Ranking 4 shapes of H₇⁶⁺

Shape I: Sites 1–7 are fixed in the xy plane at (0,1), (2,1), (3,0), (4,1), (5,0), (6,1) and (8,1), with x in units of 0.7 and y in units of 0.7√3.
Shape II: Sites 1–7 are fixed in the xy plane at (0,0), (0,2), (1,1), (2,0), (2,2), (3,1) and (5,1), with x in units of 0.7 and y in units of 0.7√3.
Shape III: Sites 1–7 are fixed in the xy plane at (0,1), (0,3), (1,0), (1,2), (1,4), (2,1) and (2,3), with x in units of 0.7 and y in units of 0.7√3.
Shape IV: Sites 1–7 are fixed in the xy plane at (0,1), (1,0), (1,2), (2,1), (3,2), (4,1) and (5,2), with x in units of 0.7 and y in units of 0.7√3.
Each site holds a proton. An electron in ℝ³ has H = −½Δ − Σ Zᵢ/rᵢ in atomic units, Zᵢ being the 7 charges and rᵢ its distances to them. How do I, II, III and IV rank by the ground energy E, and by E + U with the nuclear repulsion U?

Bounds are rounded outwards (lower ones down, upper ones up). Differences and the percentage come from the printed bounds.

First, each one's point group, its repulsion, and the upper bound from an atomic orbital exp(−Zᵢrᵢ) on the best site:
I (C₂v): U = 9/1.4 + 4/√5.88 + 3/2.8 + 2/√13.72 + 2/4.2 + 1/5.6 is in [10.344283, 10.344284]. Site 4 feels the potential 4/1.4 + 2/2.8 ≈ 3.57, and gives E ≤ −3.64.
II (C₂v): U = 10/1.4 + 6/√5.88 + 3/2.8 + 2/√13.72 is in [11.228593, 11.228594]. Site 3 feels the potential 5/1.4 + 1/2.8 ≈ 3.93, and gives E ≤ −3.90.
III (D₂h): U = 10/1.4 + 4/√5.88 + 2/2.8 + 4/√13.72 + 1/√23.52 is in [10.792810, 10.792811]. Site 4 feels the potential 4/1.4 + 2/2.42 ≈ 3.68, and gives E ≤ −3.74.
IV (Cs): U = 11/1.4 + 5/√5.88 + 3/2.8 + 2/√13.72 is in [11.530485, 11.530486]. Site 4 feels the potential 5/1.4 + 1/2.42 ≈ 3.98, and gives E ≤ −3.95.

By Lieb's monotonicity theorem, E can't fall if none of the 21 distances shrinks.
E(IV) ≤ E(I): sending IV's sites 1–7 to I's 2, 1, 3, 4, 5, 6, 7 stretches R₁₇ from 3.70 to 4.2, R₂₄ from 1.4 to 2.8, R₂₅ from 2.8 to 3.70, R₂₆ from 2.42 to 4.2, R₂₇ from 3.70 to 5.6, R₃₇ from 2.8 to 3.70 and 2 more.

Write E = −k²/2. Relative to −½Δ + k²/2, each k/rᵢ has the eigenvalue 1/n on the nth shell of Sturmians (hydrogen orbitals with exponent k) about its site. Raising these to 1/(N+1) past shell N can only strengthen the attraction, and dropping them only weaken it, so finite matrices enclose E (Birman–Schwinger). The table has these enclosures, and how many of the 6 pairs they order.
N | I | II | III | IV | by E | by E+U | time
2 | [−5.15, −2.68] | [−5.21, −2.87] | [−5.14, −2.66] | [−5.23, −2.91] | 0 | 0 | 60 ms
4 | [−4.27, −3.70] | [−4.49, −4.14] | [−4.26, −3.77] | [−4.52, −4.18] | 0 | 2 | 70 ms
6 | [−4.18, −4.05] | [−4.439, −4.392] | [−4.171, −4.079] | [−4.469, −4.422] | 4 | 6 | 0.2 s
9 | [−4.155, −4.136] | [−4.430, −4.417] | [−4.157, −4.140] | [−4.460, −4.448] | 5 | 6 | 1.2 s

N = 9 leaves open I/III in E. The ground state is invariant under its point group, and the same shells give a floor ρ under the second invariant level. So an invariant Gaussian trial function with variance σ² has Temple's E ≥ ⟨H⟩ − σ²/(ρ − ⟨H⟩).
I: 306 functions (16 s) give E ≤ ⟨H⟩ ≤ −4.1483982 and σ² ≤ 6.35×10⁻⁵; with ρ = −3.02, E(I) ≥ −4.1483982 − 6.35×10⁻⁵/1.1283982 ≥ −4.148455.
III: 186 functions (10 s) give E ≤ ⟨H⟩ ≤ −4.1510116 and σ² ≤ 6.55×10⁻⁵; with ρ = −2.95, E(III) ≥ −4.1510116 − 6.55×10⁻⁵/1.2010116 ≥ −4.151067.

With the best bounds above, the differences in E are II − IV in [0.018, 0.043], III − II in [0.265, 0.279] and I − III in [0.00255, 0.00267]. So IV < II < III < I. The widest enclosure is 4.3% of the least difference between IV and I, 0.299545. The differences in E + U are III − I in [0.44585, 0.44598], II − III in [0.156, 0.170] and IV − II in [0.258, 0.284]. So I < III < II < IV.